Bose–Hubbard model on the star lattice at fixed chemical potential: moment bootstrap

Each site of the infinite star lattice (the 3.12.12 tiling, whose triangles are joined by link bonds) holds any number of bosons, n = b†b. A site has 2 triangle bonds and 1 link bond.
H = −Σ_triangle (b_i†b_j + h.c.) − ¼ Σ_link (b_i†b_j + h.c.) + 3 Σ n_i(n_i − 1) − 8 Σ n_i.
Bound e, the lowest energy per site over all particle numbers.

Bounds and proved ranges are rounded outwards (lower ends down, upper ends up). Gaps come from the rounded bounds.

For a first lower bound, dropping (b_i − b_j)†(b_i − b_j) ≥ 0 from every bond leaves 3n(n − 1) − (41/4)n on each site. For n = 0, 1, 2, … this convex function starts 0, −41/4, −29/2, −51/4, −5, so e ≥ −29/2.

Trial states give the upper bounds −11.880 from a mean-field product with ⟨n⟩ = 2.07 and |⟨b⟩| = 1.26; −12.172 from a product of clusters of 3 sites.

The bootstrap works with the moments of a large periodic lattice's ground state, which stays a ground state when averaged over the space group, complex conjugation and the global phase. Let 1 be a neighbour of site 0 across a triangle bond and 2 be a neighbour across a link bond, and average over the choices. Then
e = −8⟨n⟩ + 3⟨b†²b²⟩ − 2⟨b₀†b₁⟩ − ¼⟨b₀†b₂⟩.
Minimizing this under constraints that the ground state obeys gives a lower bound. For any operators O, the matrix ⟨O†O′⟩ is positive (positivity), and ⟨[H, O]⟩ = 0 (stationarity). As no O can lower the energy, the matrix G(O, O′) = ½⟨O†[H, O′] + O′†[H, O]⟩ is positive too (stability). For example,
G(b, b) = 8⟨n⟩ − 6⟨b†²b²⟩ + 2⟨b₀†b₁⟩ + ¼⟨b₀†b₂⟩
G(b†, b†) = −8 + 4⟨n⟩ + 6⟨b†²b²⟩ − 2⟨b₀†b₁⟩ − ¼⟨b₀†b₂⟩
G(n, n) = 2⟨b₀†b₁⟩ + ¼⟨b₀†b₂⟩
G(b², b²) = 10⟨b†²b²⟩ − 12⟨b†³b³⟩ + 4⟨b₀†²b₀b₁⟩ + ½⟨b₀†²b₀b₂⟩
G(b†b², b†b²) = 2⟨b†²b²⟩ − 10⟨b†³b³⟩ − 6⟨b†⁴b⁴⟩ + 4⟨b₀†²b₀b₁⟩ + ½⟨b₀†²b₀b₂⟩ + 2⟨b₀†³b₀²b₁⟩ + ¼⟨b₀†³b₀²b₂⟩
G(b†², b†²) = −20 + 32⟨n⟩ + 62⟨b†²b²⟩ + 12⟨b†³b³⟩ − 8⟨b₀†b₁⟩ − ⟨b₀†b₂⟩ − 4⟨b₀†²b₀b₁⟩ − ½⟨b₀†²b₀b₂⟩
G(b, b†b²) = 2⟨b†²b²⟩ − 6⟨b†³b³⟩ + 2⟨b₀†²b₀b₁⟩ + ¼⟨b₀†²b₀b₂⟩

The first rung is positivity for the operators 1, b₀², b₀³, and b, b† and n on site 0 and its 3 neighbours. Later rungs add stationarity and stability, which grow with the moments in use, and these groups of operators with their adjoints (not counting any that the first rung has):
hops (6 operators): b_i†b_j, n_j on bonds at site 0
far (36 operators): b within four steps
two-step (14 operators): b_i†b_k for two-step paths that contain site 0, other than the hops
cubics (32 operators): b_i, n_i b_i, n_i b_j, b_i†b_j² on the hops' bonds
pairs (13 operators): b_i², b_i b_j there
quartics (19 operators): b_i†²b_i², b_i†²b_i b_j, n_i n_j there
integers: ⟨O†(n₀ − m)(n₀ − m − 1)O′⟩ is positive, for m = 0…3 and O of degree 2 or less
Each dual certificate is checked in interval arithmetic. Its residual is controlled by a priori bounds ⟨b†ᵏbᵏ⟩ ≤ 2.8, 4.7, 6.1, 5.7, … for k = 1, 2, …, which follow from G(bᵏ, bᵏ) ≥ 0.

Each row keeps the earlier constraints. Where there was a choice, the first column shows the gap that each candidate would leave, and the best was taken. Gaps to −12.172 are relative to the size of the best trial state's hopping energy, which is 3.69.
gap if added | added | moments | largest matrix | e ≥ | gap | seconds (other candidates excluded)
– | first rung | 9 | 5 | −14.631 | 67% | 0.02
– | stationarity and stability | 16 | 5 | −14.631 | 67% | 0.02
hops 12%, far 67%, two-step 19%, cubics 18%, pairs 67%, quartics 42%, integers 63% | hops | 60 | 11 | −12.597 | 12% | 0.04
far 12%, two-step 10%, cubics 7.8%, pairs 8.2%, quartics 6.2%, integers 12% | quartics | 141 | 30 | −12.401 | 6.2% | 0.08
far 6.2%, two-step 5.2%, cubics 5.2%, pairs 6.2%, integers 6.1% | cubics | 309 | 30 | −12.363 | 5.2% | 0.3
far 4.0%, two-step 4.1%, pairs 5.2%, integers 5.1% | far | 771 | 38 | −12.318 | 4.0% | 2
two-step 3.3%, pairs 4.0%, integers 3.9% | two-step | 771 | 44 | −12.293 | 3.3% | 2
pairs 3.3%, integers 3.3% | integers | 777 | 44 | −12.293 | 3.3% | 2
– | pairs | 777 | 44 | −12.293 | 3.3% | 2
The last rung has 129 stationarity equations. Its gap is 7.7% without stability, 5.2% without quartics, 5.1% without cubics, 4.2% without hops, 4.0% without far, 3.9% without two-step, 3.4% without stationarity and still 3.3% without integers or without pairs.

Some optimal moments of the first and last rungs follow. They are uncertified, and quantities at an optimum use their unrounded values. Extremizing a moment on the last rung, with the energy held below the best trial state's, proves a range for it. A dash marks a first-rung moment that isn't in e.
moment | first rung | last rung | proved range
⟨n⟩ | 2.21 | 2.09 | 1.93 to 2.24
⟨b†²b²⟩ | 2.67 | 2.70 | 2.22 to 3.22
⟨b₀†b₁⟩ | 2.21 | 1.69 | 1.50 to 1.86
⟨b₀†b₂⟩ | 2.21 | 1.31 | 0.51 to 1.65
⟨n₀n₁⟩ | – | 4.18 | 3.57 to 4.80
⟨b†³b³⟩ | – | 1.67 | 1.04 to 2.41
At the last optimum, G(b, b†b²)² ≤ G(b, b) G(b†b², b†b²) reads 1.54² ≤ 4.19 × 4.04. The bounds leave open whether the density is exactly 2. Maximizing e under the same constraints, with no trial state, gives e ≤ −10.516. In all, −12.293 ≤ e ≤ −12.172. Fitted to the last rung's moments, the operator A ≈ b₀ + 0.76n₀b₀ − 0.74 Σ_triangle b_j − 0.15 Σ_link b_j + 0.24n₀ Σ_triangle b_j + 0.055n₀ Σ_link b_j − 0.48 Σ_triangle n_j b_j − 0.067 Σ_link n_j b_j has ⟨A†A⟩ = 0.071 before rounding, against 2.1 for its first term alone, so its square is a nearly tight constraint.

With stationarity, stability, hops, quartics and cubics added, at other chemical potentials:
coefficient of Σ n | e ≥ | trial state's e | ⟨n⟩
−5 | −6.87 | −6.67 | 1.36 to 1.78
−13/2 | −9.42 | −9.23 | 1.63 to 2.03
−19/2 | −15.69 | −15.48 | 2.15 to 2.54
−11 | −19.40 | −19.18 | 2.40 to 2.79